A ground-state bootstrap for a spin-½ chain with XZX, YY and X terms

Each site n ∈ ℤ has a spin ½, with Pauli matrices Xₙ, Yₙ, Zₙ, and

H = Σₙ [−XₙZₙ₊₁Xₙ₊₂ − 0.25 YₙYₙ₊₁ − 0.5 Xₙ].

Without a trial state, bound ⟨XₙZₙ₊₁Xₙ₊₂⟩ and the energy per site, e, in every translation-invariant ground state.

Bounds are rounded outwards (lower ones down, upper ones up). Widths and percentages come from the printed bounds.

A ground state is stationary and no local operator A can lower its energy, so ⟨[H, A]⟩ = 0 and ⟨A†[H, A]⟩ ≥ 0. Here

[H, Xₙ] = 2i(0.25Yₙ₋₁Zₙ + 0.25ZₙYₙ₊₁ − Xₙ₋₁YₙXₙ₊₁),
[H, Yₙ] = 2i(−0.5Zₙ − Xₙ₋₂Zₙ₋₁Zₙ + Xₙ₋₁XₙXₙ₊₁ − ZₙZₙ₊₁Xₙ₊₂),
[H, Zₙ] = 2i(0.5Yₙ − 0.25Yₙ₋₁Xₙ − 0.25XₙYₙ₊₁ + Xₙ₋₂Zₙ₋₁Yₙ + YₙZₙ₊₁Xₙ₊₂).

A semidefinite program over locally translation-invariant density matrices on four spins gives only ⟨XₙZₙ₊₁Xₙ₊₂⟩ ≥ −1. Each line adds one equation, or the real part of one inequality, rescaled and with its strings translated to the origin. It was picked for its gain and brevity, from up to 12 violated ones tried at that step. Its value at the previous optimum and the program's new bound follow. Any last steps that gained almost nothing are left out.
- A = Y₁: ⟨X₁ + 6X₁Z₂X₃⟩ ≥ 0 (was −6.00), and now ⟨XₙZₙ₊₁Xₙ₊₂⟩ ≥ −0.165.
- A = X₁ + iY₁ + X₁X₂: ⟨3X₁ − 4X₁Z₂ − 2Y₁Y₂ + 4X₁X₃ − 12X₁Z₂X₃ + 3Y₁Y₂X₃⟩ ≤ 0 (was 9.50), and now ⟨XₙZₙ₊₁Xₙ₊₂⟩ ≥ −0.074.
- A = X₁ + 2iY₁X₂ − Z₁X₂: ⟨6X₁ − Z₁ − 4X₁X₂ + 20X₁Z₂ − 12Y₁Y₂ − 2Z₁X₂ + 4X₁Y₂Y₃ − 40X₁Z₂X₃ + Y₁Z₂Y₃ − 4X₁Z₂Z₃X₄⟩ ≤ −8 (was 11.83), and now ⟨XₙZₙ₊₁Xₙ₊₂⟩ ≥ −0.047.
- A = Y₁ + 2Y₂ − 2iX₁X₂: ⟨19X₁ − 4Y₁Y₂ − 8X₁X₂Z₃ + 16X₁Y₂Y₃ − 46X₁Z₂X₃ + 8Y₁Y₂X₃ − 8Z₁X₂X₃⟩ ≤ 0 (was 10.72), and now ⟨XₙZₙ₊₁Xₙ₊₂⟩ ≥ −0.042.

Starting afresh from ⟨XₙZₙ₊₁Xₙ₊₂⟩ ≤ 1:
- A = X₁Y₂X₃: ⟨4X₁ + X₁Z₃ + Z₁X₃ − 2X₁Z₂X₃ + X₁Y₂Z₃Y₄ + Y₁Z₂Y₃X₄⟩ = 0 (was −2.00), and now ⟨XₙZₙ₊₁Xₙ₊₂⟩ ≤ 0.870.
- A = Z₁Y₂: ⟨X₁ − 2Y₁Y₂ + 2Z₁Z₂ + 4X₁Z₃ + Y₁X₂Y₃ − 4X₁Z₂Y₃Y₄ + 4Z₁Z₂Z₃X₄⟩ = 0 (was 1.23), and now ⟨XₙZₙ₊₁Xₙ₊₂⟩ ≤ 0.858.

Starting afresh from e ≤ 1.106:
- A = 3Z₁Y₂ + iZ₁Z₂: ⟨20X₁ − 6X₁X₂ − 12X₁Z₂ + 10Y₁Y₂ − 12Z₁X₂ + 62X₁Z₂X₃ − 3Y₁Y₂X₃ − 12X₁Z₂X₃X₄⟩ ≥ 6 (was −74.91), and now e ≤ 0.220.
- A = 2X₁ − 2iY₁X₂ − iZ₁Y₂: ⟨22X₁ − 4Z₁ + 4X₁Z₂ + 9Y₁Y₂ − 2Z₁X₂ − 2Y₁Y₃ − 8X₁X₂Z₃ − 8X₁Y₂Y₃ + 30X₁Z₂X₃ − 8X₁Z₂Z₄⟩ ≥ 2 (was −18.14), and now e ≤ 0.129.
- A = Y₁ + 2Y₁X₂ + 2iZ₁X₂: ⟨5X₁ + 4X₁X₂ − 8X₁Z₂ + 8Y₁Y₂ − 4X₁Y₂Y₃ + 30X₁Z₂X₃ − 8X₁Z₂X₄ + 8X₁Z₂X₃X₄⟩ ≥ 8 (was −11.68), and now e ≤ 0.059.

The state may be averaged over complex conjugation and over the Pauli strings that commute with H, which settles many equations. With the remaining ones that fit the window (for single strings A within it), and the inequalities of all A on k adjacent spins, the bounds are as follows. Widths are those of e, relative to the estimate |e| ≈ 1.1736 from the trial state below.

spins | k | equations | ⟨XₙZₙ₊₁Xₙ₊₂⟩ | e | width / |e| | time
3 | 1 | 1 | −0.084 to 1 | −1.332 to 0.147 | 126% | 0.06 s
4 | 2 | 6 | 0.070 to 0.855 | −1.179 to −0.160 | 87% | 0.1 s
5 | 3 | 28 | 0.826 to 0.8495 | −1.17773 to −1.149 | 2.4% | 2 s
6 | 3 | 120 | 0.831 to 0.849 | −1.1777 to −1.157 | 1.8% | 29 s

A matrix-product state of bond dimension 16 has ⟨XₙZₙ₊₁Xₙ₊₂⟩ = 0.8440 and proves e ≤ −1.1736. On five spins:

conditions | ⟨XₙZₙ₊₁Xₙ₊₂⟩
equations only | −0.938 to 0.8495
equations, k = 1 | −0.056 to 0.8495
equations, k = 2 | 0.082 to 0.8495
equations, k = 3 | 0.826 to 0.8495
e ≤ −1.1736 only | 0.806 to 0.887
equations, k = 3, e ≤ −1.1736 | 0.8415 to 0.8495

The interval from commutators, of width 0.0235, is 3.4 times narrower than the one from the trial energy, of width 0.081. On five spins positivity alone gives e ≥ −1.17777, and commutators raise that to −1.17773, closing about 1% of its gap to −1.1736. Without a trial state, the best bounds are 0.831 ≤ ⟨XₙZₙ₊₁Xₙ₊₂⟩ ≤ 0.849 and −1.1777 ≤ e ≤ −1.157. They come from the first table's row for six spins. The programs' certificates are not printed.